A Lovász matrix for ten Majorana fermions with five couplings

The γᵢ are Hermitian, with γᵢγⱼ + γⱼγᵢ = 2δᵢⱼ, and act on 32 states, of both fermion parities. A string is a Hermitian product such as iγ₁γ₂, and squares to 1. Enclose the lowest eigenvalue E₀ of
  (a) H = γ₁γ₃γ₄γ₁₀ + γ₂γ₃γ₅γ₆ − γ₂γ₃γ₇γ₁₀ − 3γ₃γ₅γ₈γ₉ − γ₃γ₇γ₉γ₁₀
  (b) H = 4γ₁γ₃γ₄γ₁₀ − γ₂γ₃γ₅γ₆ + 2γ₂γ₃γ₇γ₁₀ − 4γ₃γ₅γ₈γ₉ − 4γ₃γ₇γ₉γ₁₀

Bounds are rounded outwards (lower ones down, upper ones up). Percentages come from the rounded numbers as printed.

(a) These terms anticommute:
  γ₁γ₃γ₄γ₁₀ with γ₂γ₃γ₅γ₆, γ₃γ₅γ₈γ₉
  γ₂γ₃γ₅γ₆ with γ₃γ₇γ₉γ₁₀
  γ₂γ₃γ₇γ₁₀ with γ₃γ₅γ₈γ₉, γ₃γ₇γ₉γ₁₀
On any set of mutually anticommuting strings P, Σ⟨P⟩² ≤ 1, because the operator Σ⟨P⟩P has the mean Σ⟨P⟩² and squares to that same number. These inequalities can be added with weights. The weighted sets
  4 × {γ₁γ₃γ₄γ₁₀, γ₃γ₅γ₈γ₉}
  4 × {γ₂γ₃γ₇γ₁₀, γ₃γ₅γ₈γ₉}
  3 × {γ₂γ₃γ₅γ₆, γ₃γ₇γ₉γ₁₀}
add up to 4⟨γ₁γ₃γ₄γ₁₀⟩² + 3⟨γ₂γ₃γ₅γ₆⟩² + 4⟨γ₂γ₃γ₇γ₁₀⟩² + 8⟨γ₃γ₅γ₈γ₉⟩² + 3⟨γ₃γ₇γ₉γ₁₀⟩² ≤ 11. By Cauchy–Schwarz, with each squared coupling divided by its coefficient in that sum,
  ⟨H⟩² ≤ 11·(1/4 + 1/3 + 1/4 + 9/8 + 1/3) = 605/24,
so E₀ ≥ −11√30/12 ≥ −5.0208.

The strings γ₂γ₃γ₅γ₆, γ₃γ₇γ₉γ₁₀, γ₂γ₃γ₇γ₁₀, γ₃γ₅γ₈γ₉, γ₁γ₃γ₄γ₁₀ form an odd cycle in which only neighbours anticommute, so such sets need not be optimal. Write H = Σ hₖPₖ, in the order of H's terms. For a real symmetric N ⪰ 0, the operator Σ NₖₗPₖPₗ is a sum of squares, and the entries of anticommuting pairs drop out of it. With Nₖₗ = −4hₖhₗ for commuting pairs, take N =
  [5, 0, 4, −3, 4]
  [0, 10, 4, 12, −8]
  [4, 4, 5, 2, 0]
  [−3, 12, 2, 17, −12]
  [4, −8, 0, −12, 10]
It is positive semidefinite, since
  xᵀNx = (1/5)(5x₁ + 4x₃ − 3x₄ + 4x₅)² + (2/5)(5x₂ + 2x₃ + 6x₄ − 4x₅)² + (2/5)x₅² + (1/5)(x₃ − 2x₄)².
All cross terms cancel in 4H² + Σ NₖₗPₖPₗ = 4·13 + 47. So H² ≤ 99/4 and E₀ ≥ −3√11/2 ≥ −4.9750.

For an upper bound, start from the uniform mixture with γ₂γ₃γ₅γ₆ = −1, γ₃γ₅γ₈γ₉ = 1. With c = cos θ and s = sin θ, U = exp(iθG/2) has U†PU = cP + i·sPG if P anticommutes with G. Apply U in turn for
  G = iγ₂γ₅γ₆γ₇γ₉γ₁₀, c₁ = 21/29, s₁ = −20/29
  G = iγ₂γ₅γ₇γ₈γ₉γ₁₀, c₂ = 24/25, s₂ = −7/25
  G = iγ₁γ₄γ₅γ₈γ₉γ₁₀, c₃ = 24/25, s₃ = −7/25
Only products of the fixed strings have nonzero means in the starting state, so ⟨γ₁γ₃γ₄γ₁₀⟩ = c₂s₃ = −168/625, ⟨γ₂γ₃γ₅γ₆⟩ = −c₁c₃ = −504/725, ⟨γ₂γ₃γ₇γ₁₀⟩ = −s₂c₃ = 168/625, ⟨γ₃γ₅γ₈γ₉⟩ = c₂c₃ = 576/625, ⟨γ₃γ₇γ₉γ₁₀⟩ = −s₁c₂ = 96/145. This gives ⟨H⟩ = −168/625 − 504/725 − 168/625 − 3·(576/625) − 96/145 ≤ −4.6596.

Hence −4.9750 ≤ E₀ ≤ −4.6596, a gap of 6.8% of the trial energy's depth below the spectrum's mean (at 0). Numerically (uncertified) E₀ ≈ −4.7080, so the lower bound has 85% of the slack.

(b) The weighted sets
  7 × {γ₁γ₃γ₄γ₁₀, γ₃γ₅γ₈γ₉}
  2 × {γ₂γ₃γ₅γ₆, γ₃γ₇γ₉γ₁₀}
  4 × {γ₂γ₃γ₇γ₁₀, γ₃γ₇γ₉γ₁₀}
add up to 7⟨γ₁γ₃γ₄γ₁₀⟩² + 2⟨γ₂γ₃γ₅γ₆⟩² + 4⟨γ₂γ₃γ₇γ₁₀⟩² + 7⟨γ₃γ₅γ₈γ₉⟩² + 6⟨γ₃γ₇γ₉γ₁₀⟩² ≤ 13. By Cauchy–Schwarz,
  ⟨H⟩² ≤ 13·(16/7 + 1/2 + 4/4 + 16/7 + 16/6) = 4771/42,
so E₀ ≥ −10.6582.

With Nₖₗ = −3hₖhₗ for commuting pairs, take N =
  [42, 2, −24, −35, 48]
  [2, 11, 6, −12, 10]
  [−24, 6, 19, 13, −22]
  [−35, −12, 13, 40, −48]
  [48, 10, −22, −48, 61]
It is positive semidefinite, since
  xᵀNx = (1/11)(2x₁ + 11x₂ + 6x₃ − 12x₄ + 10x₅)² + (1/1903)(−276x₁ + 173x₃ + 215x₄ − 302x₅)² + (1/48094)(278x₁ − 283x₄ + 412x₅)² + (1/8757)(−76x₄ + 63x₅)² + (37/126)x₄².
All cross terms cancel in 3H² + Σ NₖₗPₖPₗ = 3·53 + 173. So H² ≤ 332/3 and E₀ ≥ −10.5199.

For an upper bound, start from the uniform mixture with γ₁γ₃γ₄γ₁₀ = −1, γ₃γ₇γ₉γ₁₀ = 1. Apply U in turn for
  G = iγ₁γ₄γ₅γ₈γ₉γ₁₀, c₁ = 21/29, s₁ = 20/29
  G = iγ₂γ₉, c₂ = 24/25, s₂ = 7/25
Then ⟨γ₁γ₃γ₄γ₁₀⟩ = −c₁ = −21/29, ⟨γ₂γ₃γ₅γ₆⟩ = 0, ⟨γ₂γ₃γ₇γ₁₀⟩ = −s₂ = −7/25, ⟨γ₃γ₅γ₈γ₉⟩ = s₁c₂ = 96/145, ⟨γ₃γ₇γ₉γ₁₀⟩ = c₂ = 24/25. This gives ⟨H⟩ = 4·(−21/29) + 2·(−7/25) − 4·(96/145) − 4·(24/25) = −1442/145 ≤ −9.9448.

Hence −10.5199 ≤ E₀ ≤ −9.9448, a gap of 5.8% of the trial energy's depth below the spectrum's mean (at 0). Numerically E₀ ≈ −10.0909, so the lower bound has 75% of the slack.